The best shape of cluster for the attractive Hubbard model on a chain with four-rings and three sites per cell at n = 1

Spin-½ electrons move on an infinite one-dimensional lattice with sites A, B and C in each cell. Each cell's bonds, with the far end's cell offset in brackets, are of three types:
  α: A–B
  β: B–C
  γ: A–B(1), B–A(1)
Coordination numbers are 3 for A, 4 for B, and 1 for C.

  H = −Σ_bonds t T_ij + Σ_sites (U/2) q_i²,

with T_ij = Σ_σ (c†_iσ c_jσ + h.c.) and q_i = n_i − 1. Here t = 1 and U = −8. There is n = 1 electron per site, and e is the ground-state energy per site.

Which of these clusters of five sites gives the highest lower bound on e? Sites are named by position, so B1 is site B of cell 1.
  (a) A0 B0 A1 B2 C2
  (b) A0 B0 C0 A1 B2
  (c) A0 B0 B1 C1 A2
  (d) A0 A1 B1 B2 C2
  (e) A0 A1 B1 C1 B2
  (f) A0 A1 B1 C1 A2
  (g) B0 A1 B1 C1 B2
  (h) A0 B0 C0 B1 C1
  (i) A0 B0 C0 A1 B1

Bounds are rounded outwards (lower ones down, upper ones up). Gaps come from the printed numbers.

Averaging a ground state over the lattice's symmetries keeps its energy and gives equivalent terms equal means. So if a cluster operator h has the same total coefficient, for each type of term, as one cell of H, then 3e = ⟨h⟩, which is at least the lowest level λ of h over all sectors of particle number and Sᶻ. Particle–hole symmetry makes a chemical potential unnecessary. A cluster's means refer to the lowest state of h, or to a mixture if there are several. A cell has one α bond, one β bond and two γ bonds, so with the sites numbered as listed, equal weights are:
cluster | bonds | shape | weight of a bond (α, β, γ) | of a site (A, B, C)
(a) | α 12, β 45, γ 23 34 | path | 1, 1, 1 | 1/2, 1/2, 1
(b) | α 12, β 23, γ 24 45 | tree | 1, 1, 1 | 1/2, 1/2, 1
(c) | α 12, β 34, γ 13 35 | tree | 1, 1, 1 | 1/2, 1/2, 1
(d) | α 23, β 45, γ 13 24 | path | 1, 1, 1 | 1/2, 1/2, 1
(e) | α 23, β 34, γ 13 25 | tree | 1, 1, 1 | 1/2, 1/2, 1
(f) | α 23, β 34, γ 13 35 | star | 1, 1, 1 | 1/3, 1, 1
(g) | α 23, β 34, γ 12 25 | tree | 1, 1, 1 | 1, 1/3, 1
(h) | α 12, β 23 45, γ 14 | path | 1, 1/2, 2 | 1, 1/2, 1/2
(i) | α 12 45, β 23, γ 15 24 | 4-ring, one dangling site | 1/2, 1, 1 | 1/2, 1/2, 1

Upper bounds come from trial states. Uncorrelated sites, filled at random so as to minimize just the on-site terms, have energy −4. A BCS state (on-site pair amplitudes up to 0.48) gives e ≤ −4.3176. Matrix-product states of bond dimension 16, 40 and 100 give e ≤ −4.3440, −4.3668 and −4.3710. A gap is the distance from a lower bound to −4.3710, relative to the energy −4 + 4.3710 = 0.3710 gained over the uncorrelated sites.

N lists the particle numbers in one optimal mixture, with uncertified probabilities.
cluster | equal weights | optimized weights | gap | N | seconds
(a) | −4.7455 | −4.7229 | 95% | 4 (0.50), 6 (0.50) | 0.1
(b) | −4.7309 | −4.6034 | 63% | 3 (0.015), 4 (0.479), 5 (0.013), 6 (0.479), 7 (0.014) | 0.1
(c) | −4.7309 | −4.6267 | 69% | 4 (0.472), 5 (0.055), 6 (0.473) | 0.1
(d) | −4.7455 | −4.7037 | 90% | 4 (0.485), 5 (0.030), 6 (0.485) | 0.1
(e) | −4.7309 | −4.6810 | 84% | 3 (0.008), 4 (0.487), 5 (0.009), 6 (0.487), 7 (0.009) | 0.1
(f) | −4.5347 | −4.5347 | 44% | 2 (0.25), 4 (0.25), 6 (0.25), 8 (0.25) | <0.1
(g) | −4.6501 | −4.6442 | 74% | 4 (0.50), 6 (0.50) | <0.1
(h) | −4.8321 | −4.7442 | 101% | 4 (0.50), 6 (0.50) | 0.1
(i) | −4.6602 | −4.6269 | 69% | 4 (0.494), 6 (0.494), others (0.012) | 0.1

Cluster (f) is best either way. More bonds do not settle it: (i) has 5, against 4 in (f). Reweighting helps (b) most, by 0.1275.

The weights of (h) round to
  h = −T_12 − 0.18 T_23 − 0.82 T_45 − 2 T_14 − 4 q_1² + 0.22 q_2² − 4.22 q_4² − 1.19 q_3² − 2.81 q_5².
With 0, 1, 2, … electrons the lowest levels are about −12.00, −12.51, −14.04, −14.210, −14.233, −14.213, −14.233, −14.210, −14.04, −12.51, −12.00. The proved minimum gives e ≥ −14.2327/3 ≥ −4.7443. A separate certificate, not shown, has less rounded coefficients, and its own minimum over all particle numbers gives −4.7442.

The weights of (b) round to
  h = −T_12 − T_23 − 1.49 T_24 − 0.51 T_45 − 0.73 q_1² − 3.27 q_4² − 4.17 q_2² + 0.17 q_5² − 4 q_3².
The levels are about −12.00, −12.26, −13.59, −13.809, −13.810, −13.809, −13.810, −13.809, −13.59, −12.26, −12.00. The proved minimum gives e ≥ −13.8101/3 ≥ −4.6034.

For (f), h is the sum over rows of the coefficient times the average of the operators.
operators | equal share | mean at equal shares (uncertified) | optimized coefficient, rounded
q_i² on A, total −4:
  q_1², q_5² | 2/3 | 0.91 | −2.67
  q_2² | 1/3 | 0.91 | −1.33
The terms that leave no choice add −T_23 − T_34 − 2(T_13 + T_35)/2 − 4 q_3² − 4 q_4².
The levels are about −12.00, −11.58, −13.604, −12.59, −13.604, −12.59, −13.604, −12.59, −13.604, −11.58, −12.00. The proved minimum gives e ≥ −13.6041/3 = −4.5347.

The gap 0.1637 of (f) splits among the terms of H by the difference of their uncertified means:
term | coefficient per site | mean in the bound | in the best trial state | part of the gap
T_ij on α bonds | −1/3 | 0.8029 | 0.4564 | 0.116
T_ij on β bonds | −1/3 | 0.4705 | 0.6356 | −0.055
T_ij on γ bonds | −2/3 | 0.8029 | 0.4859 | 0.211
q_i² on A | −4/3 | 0.9125 | 0.9171 | −0.006
q_i² on B | −4/3 | 0.8013 | 0.8853 | −0.112
q_i² on C | −4/3 | 0.9675 | 0.9600 | 0.010

Two shapes can share H, each adding its own λ. Pairing (f) with (g) gives −4.4929, with (i) −4.5054, with (c) −4.5328, with (e) −4.5331, with (b) −4.5332, with (d) −4.5341, with (a) −4.5343 and with (h) −4.5345.

Result: −4.4929 ≤ e ≤ −4.3710, a gap of 33%. The lower bound comes from pairing (f) with (g), by a separate certificate that is not shown. The best mean-field energy found, −4.3176, is too high by 0.0534 to 0.1753.

With U set to zero, the optimized bounds become (a) −1.8214, (b) −1.6095, (c) −1.7155, (d) −1.7876, (e) −1.6330, (f) −1.3334, (g) −1.7421, (h) −1.8214 and (i) −1.5774, so the lead is unchanged.